Ground-state positivity for an Ising model with transverse fields on some sites on an open chain of three sites

Each site has a spin ½ with Pauli matrices X, Y, Z, and a string is a product of these. Without a trial state, bound ⟨O⟩ from below in every ground state, for
  (a) H = 2Z₁Z₂ + 2Z₂Z₃ − X₂
    O = X₂
  (b) H = 4Z₁Z₂ + 2Z₂Z₃ − 3X₁ − 2X₂
    O = −Z₁Z₂
  (c) H = −Z₁Z₂ − Z₂Z₃ − 3X₁ − 3X₂
    O = Z₂Z₃

Lower bounds are rounded down. Percentages come from the rounded numbers as printed.

(a) No operator A can lower a ground state's energy E₀, so ⟨A†[H, A]⟩ = ⟨A†(H − E₀)A⟩ ≥ 0. Write Re for the Hermitian part. A commutator with H has mean 0 in any eigenstate. Take
  A₁ = Y₂ + 4iZ₂
    [H, A₁] = −4iZ₁X₂ − 4iX₂Z₃ − 2iZ₂ − 8Y₂
    Re(A₁†[H, A₁]) = −16 − 4Z₁Z₂ − 4Z₂Z₃ + 34X₂
  i[H, Z₁Y₂]/2 = 2X₂ + 2Z₁X₂Z₃ + Z₁Z₂, whose mean is 0
  i[H, Y₂Z₃]/2 = 2Z₁X₂Z₃ + 2X₂ + Z₂Z₃, whose mean is 0
Let W = 7Re(A₁†[H, A₁]) − 27(i[H, Z₁Y₂]/2) + 28(i[H, Y₂Z₃]/2), and compare it with O term by term:
operator | coefficient in W | in 240·O
X₂ | 7·34 − 27·2 + 28·2 = 240 | 240
Z₁Z₂ | 7·(−4) − 27 = −55 | 0
Z₂Z₃ | 7·(−4) + 28 = 0 | 0
Z₁X₂Z₃ | −27·2 + 28·2 = 2 | 0
1 | 7·(−16) = −112 | 0
So 240·O = W + 112 + 55Z₁Z₂ − 2Z₁X₂Z₃. As ⟨W⟩ ≥ 0 and no string's mean exceeds 1 in size, ⟨O⟩ ≥ (112 − 55 − 2)/240 = 11/48 ≥ 0.2291.

Numerically (uncertified) the least mean is 0.243, of which the bound proves 94%.

(b) Squares have nonnegative means in any state. Take
  A₁ = 3X₁ − 2iY₁Z₂
    [H, A₁] = 24iY₁Z₂ − 16X₁ − 12Z₁Z₂ + 8Y₁Y₂
    Re(A₁†[H, A₁]) = −96 − 104Z₁Z₂ + 24X₁ + 16X₂
  A₂ = 8 − 4X₁ − 7X₂ + 6iZ₁Y₂
    A₂†A₂ = 165 − 64X₁ − 112X₂ + 56X₁X₂ − 48Y₁Y₂ + 84Z₁Z₂
  i[H, Y₁Z₂]/2 = 4X₁ + 3Z₁Z₂ − 2Y₁Y₂, whose mean is 0
Let W = 7Re(A₁†[H, A₁]) + A₂†A₂ − 26(i[H, Y₁Z₂]/2):
operator | in W | in 722·O
Z₁Z₂ | 7·(−104) + 84 − 26·3 = −722 | −722
X₁ | 7·24 − 64 − 26·4 = 0 | 0
X₂ | 7·16 − 112 = 0 | 0
X₁X₂ | 56 | 0
Y₁Y₂ | −48 − 26·(−2) = 4 | 0
1 | 7·(−96) + 165 = −507 | 0
So 722·O = W + 507 − 56X₁X₂ − 4Y₁Y₂. Thus ⟨O⟩ ≥ (507 − 56 − 4)/722 = 447/722 ≥ 0.6191.

Numerically the least mean is 0.716, of which the bound proves 86%.

(c) Take
  A₁ = 3X₃ + iZ₂Y₃
    [H, A₁] = −6iZ₂Y₃ − 2X₃ − 6Y₂Y₃
    Re(A₁†[H, A₁]) = −12 + 20Z₂Z₃ + 6X₂
  A₂ = 5 − 5X₂ − 2iY₂Z₃
    A₂†A₂ = 54 − 20Z₂Z₃ − 50X₂
Let W = 9Re(A₁†[H, A₁]) + A₂†A₂:
operator | in W | in 160·O
Z₂Z₃ | 9·20 − 20 = 160 | 160
X₂ | 9·6 − 50 = 4 | 0
1 | 9·(−12) + 54 = −54 | 0
So 160·O = W + 54 − 4X₂. Thus ⟨O⟩ ≥ (54 − 4)/160 = 5/16 = 0.3125.

Numerically the least mean is 0.328, of which the bound proves 95%.